Frustration among twelve commuting Pauli strings on six qubits

Each site has a spin ½ with Pauli matrices X, Y, Z, and a string is a product of these. Using the relations among its commuting terms, find the lowest eigenvalue E₀ of
  (a) H = −Z₁Z₂ − Z₃X₄ − Z₃Y₅ + Z₃X₆ − X₄Y₅ + X₄X₆ − Y₅X₆ + X₁Y₂X₄ − Y₁X₂X₄ + X₁Y₂Y₅ − Y₁X₂Y₅ − X₁Y₂X₆
  (b) H = X₁Z₂ + Z₃Z₄ − Z₃X₅ − Z₃X₆ − Z₄X₅ − Z₄X₆ + X₅X₆ − Z₁X₂Z₃ + Y₁Y₂X₅ + Y₁Y₂X₆ + Z₁X₂X₆ − X₁Z₂Z₃X₆
  (c) H = 2X₁Z₂ − 2X₃X₄ + 2X₃Z₅ − 3X₃Y₆ + 2X₄Z₅ − 2X₄Y₆ − Z₅Y₆ + 2Y₁Y₂X₄ − 3Z₁X₂Z₅ + 3Y₁Y₂Z₅ − Z₁X₂Y₆ − 2X₁Z₂Z₅Y₆
  (d) H = 2X₁Z₂ + Z₃Z₄ − 2Z₃X₅ − Z₃X₆ + 2X₅X₆ + Z₁X₂Z₃ − 2Y₁Y₂Z₃ − 2Y₁Y₂Z₄ − 2Z₁X₂Z₄ − Y₁Y₂X₅ − Z₁X₂X₆ + X₁Z₂Z₃X₅

(a) Give each string the sign that H favours: g₁ = Z₁Z₂, g₂ = Z₃X₄, g₃ = Z₃Y₅, g₄ = −Z₃X₆, g₅ = X₄Y₅, g₆ = −X₄X₆, g₇ = Y₅X₆, g₈ = −X₁Y₂X₄, g₉ = Y₁X₂X₄, g₁₀ = −X₁Y₂Y₅, g₁₁ = Y₁X₂Y₅, g₁₂ = X₁Y₂X₆. With the projectors uₖ = (1 − gₖ)/2,
  H = −12 + 2u₁ + 2u₂ + 2u₃ + 2u₄ + 2u₅ + 2u₆ + 2u₇ + 2u₈ + 2u₉ + 2u₁₀ + 2u₁₁ + 2u₁₂.

Where a product is −1, at least one factor is −1. Among the frustrated products are
  g₁g₈g₉ = (−Y₁X₂X₄)(Y₁X₂X₄) = −1, so u₁ + u₈ + u₉ ≥ 1
  g₃g₄g₇ = (−Y₅X₆)(Y₅X₆) = −1, so u₃ + u₄ + u₇ ≥ 1
With weights 2 and 2 they add up to 2u₁ + 2u₃ + 2u₄ + 2u₇ + 2u₈ + 2u₉ ≥ 4. No coefficient exceeds H's, so E₀ ≥ −12 + 4 = −8.

The strings g₁, g₂, g₃, g₄ and g₈ are independent, so some state has g₁ = −1, g₂ = g₃ = g₄ = g₈ = 1. In it
  g₅ = g₂g₃ = 1
  g₆ = g₂g₄ = 1
  g₇ = −g₃g₄ = −1
  g₉ = −g₁g₈ = 1
  g₁₀ = g₂g₃g₈ = 1
  g₁₁ = −g₁g₂g₃g₈ = 1
  g₁₂ = g₂g₄g₈ = 1
It pays for g₁ and g₇, and has energy −12 + 2 + 2 = −8. The bounds meet, so E₀ = −8.

(b) Let g₁ = −X₁Z₂, g₂ = −Z₃Z₄, g₃ = Z₃X₅, g₄ = Z₃X₆, g₅ = Z₄X₅, g₆ = Z₄X₆, g₇ = −X₅X₆, g₈ = Z₁X₂Z₃, g₉ = −Y₁Y₂X₅, g₁₀ = −Y₁Y₂X₆, g₁₁ = −Z₁X₂X₆, g₁₂ = X₁Z₂Z₃X₆. Then
  H = −12 + 2u₁ + 2u₂ + 2u₃ + 2u₄ + 2u₅ + 2u₆ + 2u₇ + 2u₈ + 2u₉ + 2u₁₀ + 2u₁₁ + 2u₁₂.

Among the frustrated products are
  g₁g₄g₁₂ = (−X₁Z₂Z₃X₆)(X₁Z₂Z₃X₆) = −1, so u₁ + u₄ + u₁₂ ≥ 1
  g₁g₁₀g₁₁ = (Z₁X₂X₆)(−Z₁X₂X₆) = −1, so u₁ + u₁₀ + u₁₁ ≥ 1
  g₂g₃g₅ = (−Z₄X₅)(Z₄X₅) = −1, so u₂ + u₃ + u₅ ≥ 1
  g₄g₈g₁₁ = (Z₁X₂X₆)(−Z₁X₂X₆) = −1, so u₄ + u₈ + u₁₁ ≥ 1
  g₇g₉g₁₀ = (Y₁Y₂X₆)(−Y₁Y₂X₆) = −1, so u₇ + u₉ + u₁₀ ≥ 1
With weights 1, 1, 2, 1 and 1 they add up to 2u₁ + 2u₂ + 2u₃ + 2u₄ + 2u₅ + u₇ + u₈ + u₉ + 2u₁₀ + 2u₁₁ + u₁₂ ≥ 6, so E₀ ≥ −12 + 6 = −6.

The strings g₁, g₂, g₃, g₄ and g₈ are independent, so some state has g₁ = g₂ = g₃ = g₈ = 1, g₄ = −1. In it
  g₅ = −g₂g₃ = −1
  g₆ = −g₂g₄ = 1
  g₇ = −g₃g₄ = 1
  g₉ = g₁g₃g₈ = 1
  g₁₀ = g₁g₄g₈ = −1
  g₁₁ = −g₄g₈ = 1
  g₁₂ = −g₁g₄ = 1
It pays for g₄, g₅ and g₁₀, and has energy −12 + 2 + 2 + 2 = −6. The bounds meet, so E₀ = −6.

(c) Let g₁ = −X₁Z₂, g₂ = X₃X₄, g₃ = −X₃Z₅, g₄ = X₃Y₆, g₅ = −X₄Z₅, g₆ = X₄Y₆, g₇ = Z₅Y₆, g₈ = −Y₁Y₂X₄, g₉ = Z₁X₂Z₅, g₁₀ = −Y₁Y₂Z₅, g₁₁ = Z₁X₂Y₆, g₁₂ = X₁Z₂Z₅Y₆. Then
  H = −25 + 4u₁ + 4u₂ + 4u₃ + 6u₄ + 4u₅ + 4u₆ + 2u₇ + 4u₈ + 6u₉ + 6u₁₀ + 2u₁₁ + 4u₁₂.

Among the frustrated products are
  g₃g₄g₇ = (−Z₅Y₆)(Z₅Y₆) = −1, so u₃ + u₄ + u₇ ≥ 1
  g₅g₈g₁₀ = (Y₁Y₂Z₅)(−Y₁Y₂Z₅) = −1, so u₅ + u₈ + u₁₀ ≥ 1
  g₁₀g₁₁g₁₂ = (−X₁Z₂Z₅Y₆)(X₁Z₂Z₅Y₆) = −1, so u₁₀ + u₁₁ + u₁₂ ≥ 1
With weights 2, 4 and 2 they add up to 2u₃ + 2u₄ + 4u₅ + 2u₇ + 4u₈ + 6u₁₀ + 2u₁₁ + 2u₁₂ ≥ 8, so E₀ ≥ −25 + 8 = −17.

The strings g₁, g₂, g₃, g₄ and g₈ are independent, so some state has g₁ = g₂ = g₃ = g₄ = 1, g₈ = −1. In it
  g₅ = g₂g₃ = 1
  g₆ = g₂g₄ = 1
  g₇ = −g₃g₄ = −1
  g₉ = −g₁g₂g₃g₈ = 1
  g₁₀ = −g₂g₃g₈ = 1
  g₁₁ = g₁g₂g₄g₈ = −1
  g₁₂ = g₁g₃g₄ = 1
It pays for g₇, g₈ and g₁₁, and has energy −25 + 2 + 4 + 2 = −17. The bounds meet, so E₀ = −17.

(d) Let g₁ = −X₁Z₂, g₂ = −Z₃Z₄, g₃ = Z₃X₅, g₄ = Z₃X₆, g₅ = −X₅X₆, g₆ = −Z₁X₂Z₃, g₇ = Y₁Y₂Z₃, g₈ = Y₁Y₂Z₄, g₉ = Z₁X₂Z₄, g₁₀ = Y₁Y₂X₅, g₁₁ = Z₁X₂X₆, g₁₂ = −X₁Z₂Z₃X₅. Then
  H = −18 + 4u₁ + 2u₂ + 4u₃ + 2u₄ + 4u₅ + 2u₆ + 4u₇ + 4u₈ + 4u₉ + 2u₁₀ + 2u₁₁ + 2u₁₂.

Among the frustrated products are
  g₁g₈g₉ = (−Z₁X₂Z₄)(Z₁X₂Z₄) = −1, so u₁ + u₈ + u₉ ≥ 1
  g₃g₄g₅ = (X₅X₆)(−X₅X₆) = −1, so u₃ + u₄ + u₅ ≥ 1
With weights 4 and 2 they add up to 4u₁ + 2u₃ + 2u₄ + 2u₅ + 4u₈ + 4u₉ ≥ 6, so E₀ ≥ −18 + 6 = −12.

The strings g₁, g₂, g₃, g₄ and g₆ are independent, so some state has g₁ = g₂ = g₃ = g₆ = 1, g₄ = −1. In it
  g₅ = −g₃g₄ = 1
  g₇ = g₁g₆ = 1
  g₈ = −g₁g₂g₆ = −1
  g₉ = g₂g₆ = 1
  g₁₀ = g₁g₃g₆ = 1
  g₁₁ = −g₄g₆ = 1
  g₁₂ = g₁g₃ = 1
It pays for g₄ and g₈, and has energy −18 + 2 + 4 = −12. The bounds meet, so E₀ = −12.